Bounding H² instead of H: an Ising–XXZ model on an open chain of three sites

Each site has a spin ½ with Pauli matrices X, Y, Z, and a string is a product of these. Enclose the lowest eigenvalue E₀ of
  (a) H = −Z₁Z₂ − Z₂Z₃ + X₁X₂ + Y₁Y₂
  (b) H = −3Z₁Z₂ − 3Z₂Z₃ + 4X₂X₃ + 4Y₂Y₃
  (c) H = −3Z₁Z₂ − 3Z₂Z₃ + X₁X₂ + Y₁Y₂
  (d) H = Z₁Z₂ + Z₂Z₃ + X₁X₂ + Y₁Y₂

Bounds, including intermediate ones, are rounded outwards (lower ones down, upper ones up). Percentages come from the rounded numbers as printed.

(a) A sum Σ aP of mutually anticommuting strings squares to Σ a², so it is at least −√(Σ a²). Splitting the terms into such groups,
  Y₁Y₂ − Z₂Z₃ ≥ −√(1 + 1) = −√2
  X₁X₂ − Z₁Z₂ ≥ −2 (term by term)
and E₀ ≥ −2 − √2 ≥ −3.4143.

In H², only commuting pairs leave cross terms:
  2(−Z₁Z₂)(−Z₂Z₃) = 2Z₁Z₃
  2(−Z₁Z₂)(X₁X₂) = 2Y₁Y₂
  2(−Z₁Z₂)(Y₁Y₂) = 2X₁X₂
  2(X₁X₂)(Y₁Y₂) = −2Z₁Z₂
So H² = 4 + 2Z₁Z₃ + 2Y₁Y₂ + 2X₁X₂ − 2Z₁Z₂. Shifting H cancels Y₁Y₂, X₁X₂ and Z₁Z₂: (H − 1)² = 5 + 2Z₁Z₃ + 2Z₂Z₃.

Grouping again,
  2Z₁Z₃ + 2Z₂Z₃ ≤ 4 (term by term)
Thus (H − 1)² ≤ 9 and E₀ ≥ −2.

For an upper bound, take the state (unnormalized, with Z = 1 on ↑):
  |↑↑↑⟩ on sites 1, 2 and 3, with ⟨X₁X₂⟩ = ⟨Y₁Y₂⟩ = 0, ⟨Z₁Z₂⟩ = ⟨Z₂Z₃⟩ = 1
This gives ⟨H⟩ = −1 − 1 = −2. The bounds meet, so E₀ = −2.

(b) Grouping the terms,
  −3Z₁Z₂ + 4X₂X₃ ≥ −√(9 + 16) = −5
  −3Z₂Z₃ + 4Y₂Y₃ ≥ −7 (term by term)
and E₀ ≥ −12.

The cross terms are
  2(−3Z₁Z₂)(−3Z₂Z₃) = 18Z₁Z₃
  2(−3Z₂Z₃)(4X₂X₃) = 24Y₂Y₃
  2(−3Z₂Z₃)(4Y₂Y₃) = 24X₂X₃
  2(4X₂X₃)(4Y₂Y₃) = −32Z₂Z₃
So H² = 50 + 18Z₁Z₃ + 24Y₂Y₃ + 24X₂X₃ − 32Z₂Z₃. Shifting H cancels Z₂Z₃: (H − 16/3)² = 706/9 + 18Z₁Z₃ + 32Z₁Z₂ − (56/3)Y₂Y₃ − (56/3)X₂X₃.

Grouping again,
  32Z₁Z₂ − (56/3)X₂X₃ ≤ √(1024 + 3136/9) = 8√193/3
  18Z₁Z₃ − (56/3)Y₂Y₃ ≤ √(324 + 3136/9) = 2√1513/3
Thus (H − 16/3)² ≤ 706/9 + 8√193/3 + 2√1513/3 and E₀ ≥ −6.5588.

Squaring once more helps. B = (H − 16/3)² − 706/9 has B² = 18404/9 + (4096/9)Z₂Z₃, where
  (4096/9)Z₂Z₃ ≤ 4096/9
so B ≤ 50 and E₀ ≥ −6.

For an upper bound, take the state:
  |↑↑↑⟩ on sites 1, 2 and 3, with ⟨Z₁Z₂⟩ = ⟨Z₂Z₃⟩ = 1, ⟨X₂X₃⟩ = ⟨Y₂Y₃⟩ = 0
This gives ⟨H⟩ = −3 − 3 = −6. The bounds meet, so E₀ = −6.

(c) Grouping the terms,
  Y₁Y₂ − 3Z₂Z₃ ≥ −√(1 + 9) = −√10
  X₁X₂ − 3Z₁Z₂ ≥ −4 (term by term)
and E₀ ≥ −4 − √10 ≥ −7.1623.

The cross terms are
  2(−3Z₁Z₂)(−3Z₂Z₃) = 18Z₁Z₃
  2(−3Z₁Z₂)(X₁X₂) = 6Y₁Y₂
  2(−3Z₁Z₂)(Y₁Y₂) = 6X₁X₂
  2(X₁X₂)(Y₁Y₂) = −2Z₁Z₂
So H² = 20 + 18Z₁Z₃ + 6Y₁Y₂ + 6X₁X₂ − 2Z₁Z₂. Shifting H cancels Y₁Y₂ and X₁X₂: (H − 3)² = 29 + 18Z₁Z₃ + 16Z₁Z₂ + 18Z₂Z₃.

Grouping again,
  16Z₁Z₂ + 18Z₁Z₃ + 18Z₂Z₃ ≤ 52 (term by term)
Thus (H − 3)² ≤ 81 and E₀ ≥ −6.

For an upper bound, take the state:
  |↑↑↑⟩ on sites 1, 2 and 3, with ⟨X₁X₂⟩ = ⟨Y₁Y₂⟩ = 0, ⟨Z₁Z₂⟩ = ⟨Z₂Z₃⟩ = 1
This gives ⟨H⟩ = −3 − 3 = −6. The bounds meet, so E₀ = −6.

(d) Grouping the terms,
  Y₁Y₂ + Z₂Z₃ ≥ −√(1 + 1) = −√2
  X₁X₂ + Z₁Z₂ ≥ −2 (term by term)
and E₀ ≥ −2 − √2 ≥ −3.4143.

The cross terms are
  2(Z₁Z₂)(Z₂Z₃) = 2Z₁Z₃
  2(Z₁Z₂)(X₁X₂) = −2Y₁Y₂
  2(Z₁Z₂)(Y₁Y₂) = −2X₁X₂
  2(X₁X₂)(Y₁Y₂) = −2Z₁Z₂
So H² = 4 + 2Z₁Z₃ − 2Y₁Y₂ − 2X₁X₂ − 2Z₁Z₂.

Grouping again,
  −2Y₁Y₂ + 2Z₁Z₃ ≤ √(4 + 4) = 2√2
  −2X₁X₂ − 2Z₁Z₂ ≤ 4 (term by term)
Thus H² ≤ 8 + 2√2 and E₀ ≥ −3.2907.

Squaring once more helps. B = H² − 4 has B² = 16 − 8Z₂Z₃ − 8Z₁Z₂ − 8X₁X₂ − 8Y₁Y₂, where
  −8Y₁Y₂ − 8Z₂Z₃ ≤ √(64 + 64) = 8√2
  −8X₁X₂ − 8Z₁Z₂ ≤ 16 (term by term)
so B ≤ 6.5814 and E₀ ≥ −3.2530.

For an upper bound, take these blocks side by side:
  3|↑↓⟩ − 5|↓↑⟩ on sites 1 and 2, with ⟨Z₂⟩ = 8/17, ⟨X₁X₂⟩ = ⟨Y₁Y₂⟩ = −15/17, ⟨Z₁Z₂⟩ = −1
  |↓⟩ on site 3, with ⟨Z₃⟩ = −1
A term's mean is the product of its parts' means in the blocks. This gives ⟨H⟩ = −1 + (8/17)·(−1) − 15/17 − 15/17 = −55/17 ≤ −3.2352.

Hence −3.2530 ≤ E₀ ≤ −3.2352, a gap of 0.55% of the trial energy's depth below the spectrum's mean (at 0). Numerically (uncertified) E₀ ≈ −3.2361, so the lower bound has 95% of the slack.